Contact forces on a line: energy bounds for AAAABC with masses 1 : 2 : 6

Particles on a continuous line, at zero total momentum, have H = Σpᵢ²/2mᵢ − Σgᵢⱼ δ(xᵢ − xⱼ), with ħ = 1, masses m_A = 1, m_B = 2 and m_C = 6, and couplings g_AA = 0, g_AB = 4, g_AC = 3 and g_BC = 1. Like particles are bosons. Bound the bottom E of the spectrum of AAAABC, and test its stability.

Bounds given as decimals are rounded outwards (lower ones down, upper ones up), and decimal values of ε down. Percentages come from the printed numbers.

Pairs. If the kinetic energy is shared out as Σaᵢⱼpᵢⱼ², with pᵢⱼ conjugate to xᵢ − xⱼ, each attractive pair contributes at least −g²/4a. With μ the reduced mass, the naive a = 1/(10μ) drops the pairs' overall motion, and Hall and Post's a = (mᵢ + mⱼ)/(2μΣm) does not. Their optimized version also mixes spectators' momenta into each pᵢⱼ (particles are numbered alphabetically). Percentages are gaps to the best upper bound, relative to its size.
The attractive pairs AB, AC and BC get a = (3/20, 7/60, 1/15) and E ≥ 4 × (−80/3) + 4 × (−135/7) − 15/4 = −15755/84 (231%), or a = (3/16, 49/144, 2/9) and E ≥ 4 × (−64/3) + 4 × (−324/49) − 9/8 ≥ −112.91 (100%). With p₁₅ = (p₁ − p₅)/2 − (94/351)(p₂ + p₃ + p₄) − (22/117)p₆, p₁₆ = (p₁ − p₆)/2 − (221/636)(p₂ + p₃ + p₄) − (55/212)p₅ and p₅₆ = (p₅ − p₆)/2 − (11/124)(p₁ + p₂ + p₃ + p₄), the shares can be a = (0.45423, 0.32319, 0.081687), rounded down, and E ≥ −66.14 (17%).

Orderings. Cut space into the orderings of the particles, and split each contact's g into shares y and y′ for the two orderings that meet there. In one ordering, give the particles numbers u that step up by y from left to right. Completing the squares |∂ᵢΨ + 2mᵢuᵢΨ|², with Σmu shifted to 0, absorbs those shares and leaves the energy ε = −2[Σmu² − (Σmu)²/Σm], so E ≥ min ε. One choice is y = g/2. Another is Barta's, 2mᵢuᵢ = −∂ᵢ ln ψ for ψ = exp(−Σκᵢⱼ|xᵢ − xⱼ|) with κ = μg, and then ε is ψ's local energy. Mirror images are counted together.
Here κ = 0 (AA), 8/3 (AB), 18/7 (AC) and 3/2 (BC).
ordering | ε for y = g/2 | 2mu from ψ | its ε
AAAABC | −185/6 | −110/21, −110/21, −110/21, −110/21, 55/6, 165/14 | −87.46
AAAACB | −89/6 | −110/21, −110/21, −110/21, −110/21, 123/14, 73/6 | −98.32
AAABAC | −785/6 | −110/21, −110/21, −110/21, 23/6, 2/21, 165/14 | −56.41
AAABCA | −209/6 | −110/21, −110/21, −110/21, 23/6, 93/14, 110/21 | −5227/84
AAACAB | −193/3 | −110/21, −110/21, −110/21, 51/14, −2/21, 73/6 | −6659/84
AAACBA | −161/6 | −110/21, −110/21, −110/21, 51/14, 41/6, 110/21 | −5683/84
AABAAC | −211/2 | −110/21, −110/21, −3/2, 2/21, 2/21, 165/14 | −39.59
AABACA | −125 | −110/21, −110/21, −3/2, 2/21, 93/14, 110/21 | −45.41
AABCAA | −67/2 | −110/21, −110/21, −3/2, 3/2, 110/21, 110/21 | −55.63
AACAAB | −353/6 | −110/21, −110/21, −3/2, −2/21, −2/21, 73/6 | −64.65
AACABA | −617/6 | −110/21, −110/21, −3/2, −2/21, 41/6, 110/21 | −53.03
ABAAAC | −449/6 | −110/21, −41/6, 2/21, 2/21, 2/21, 165/14 | −36.99
ABAACA | −271/3 | −110/21, −41/6, 2/21, 2/21, 93/14, 110/21 | −3595/84
ACAAAB | −151/3 | −110/21, −93/14, −2/21, −2/21, −2/21, 73/6 | −653/12
BAAAAC | −233/6 | −73/6, 2/21, 2/21, 2/21, 2/21, 165/14 | −48.61
Halving is limited by AAABAC, where u = (0, 0, 0, 2, 4, 11/2) and E ≥ −2[411/2 − 41²/12] = −785/6 (131%). Barta's choice is limited by AAAACB, and gives E ≥ −98.32 (74%).

Best shares. Maximizing min ε, with y + y′ ≥ g at each contact, is a convex problem, whose solution is rounded here. The last column compares its multipliers with the orderings' probabilities in the best one-term trial state, each rounded so that they add up to 1.
ordering | y | ε | probability
AAAABC | 0, 0, 0, 3.64, −0.51 | −57.38 | 0.033 / 0.027
AAAACB | 0, 0, 0, 2.7, 1.51 | −57.36 | 0.044 / 0.029
AAABAC | 0, 0, 2.61, 0.36, 0.8 | −57.24 | 0.038 / 0.040
AAABCA | 0, 0, 3.04, 0, 2.2 | −57.15 | 0.098 / 0.095
AAACAB | 0, 0, 2.3, 0.3, 2.24 | −57.35 | 0.063 / 0.046
AAACBA | 0, 0, 2.57, 1, 1.76 | −57.42 | 0.112 / 0.103
AABAAC | 0, 1.76, 1.39, 0, 0.98 | −57.24 | 0.036 / 0.046
AABACA | 0, 2.04, 0.96, 0.6, 2.02 | −57.26 | 0.099 / 0.110
AABCAA | 0, 2.42, 0.5, 2.4, 0 | −57.46 | 0.139 / 0.143
AACAAB | 0, 1.95, 0.7, 0, 2.57 | −57.23 | 0.062 / 0.054
AACABA | 0, 2.18, 0.43, 1.58, 1.43 | −57.14 | 0.115 / 0.119
ABAAAC | 0.99, 2.24, 0, 0, 1.17 | −57.29 | 0.028 / 0.038
ABAACA | 1.19, 1.96, 0, 0.82, 1.83 | −57.29 | 0.078 / 0.092
ACAAAB | 1.65, 1.05, 0, 0, 2.81 | −57.50 | 0.041 / 0.041
BAAAAC | 3.01, 0, 0, 0, 1.35 | −57.39 | 0.014 / 0.017
So E ≥ −57.50, and with six decimals in y, E ≥ −57.30 (1.3%, 0.1 s).

Upper bounds. The state exp(−Σ c × gap between neighbours) is continuous if each rate c depends only on the two groups that the gap separates, and an ordering then has weight Π1/c, as does its mirror image.
Barta's ψ has c = 110/21 (A|AAABC), 73/6 (B|AAAAC), 165/14 (C|AAAAB), 220/21 (AA|AABC), 169/14 (AB|AAAC), 499/42 (AC|AAAB), 440/21 (BC|AAAA), 110/7 (AAA|ABC) and 503/42 (AAB|AAC), and the weighted mean of its unrounded ε gives E ≤ −55.62. Rates (5.4, 12, 13, 10, 12, 13, 19, 15, 13) give −56.03, and a sum of six such terms gives −56.58 (9.4 s).

Result. The same method bounds the fragments, whose energies are the break-up thresholds. For the whole cluster, −57.30 ≤ E ≤ −56.58. The thresholds obey E(AAABC) ≥ −41.96, E(AABC) + E(AA) ≥ −27.20, E(AAAAB) ≥ −22.87 and E(AAAB) + E(AC) ≥ −20.70, and the rest are no lower than the last, so AAAABC is stable by at least 14.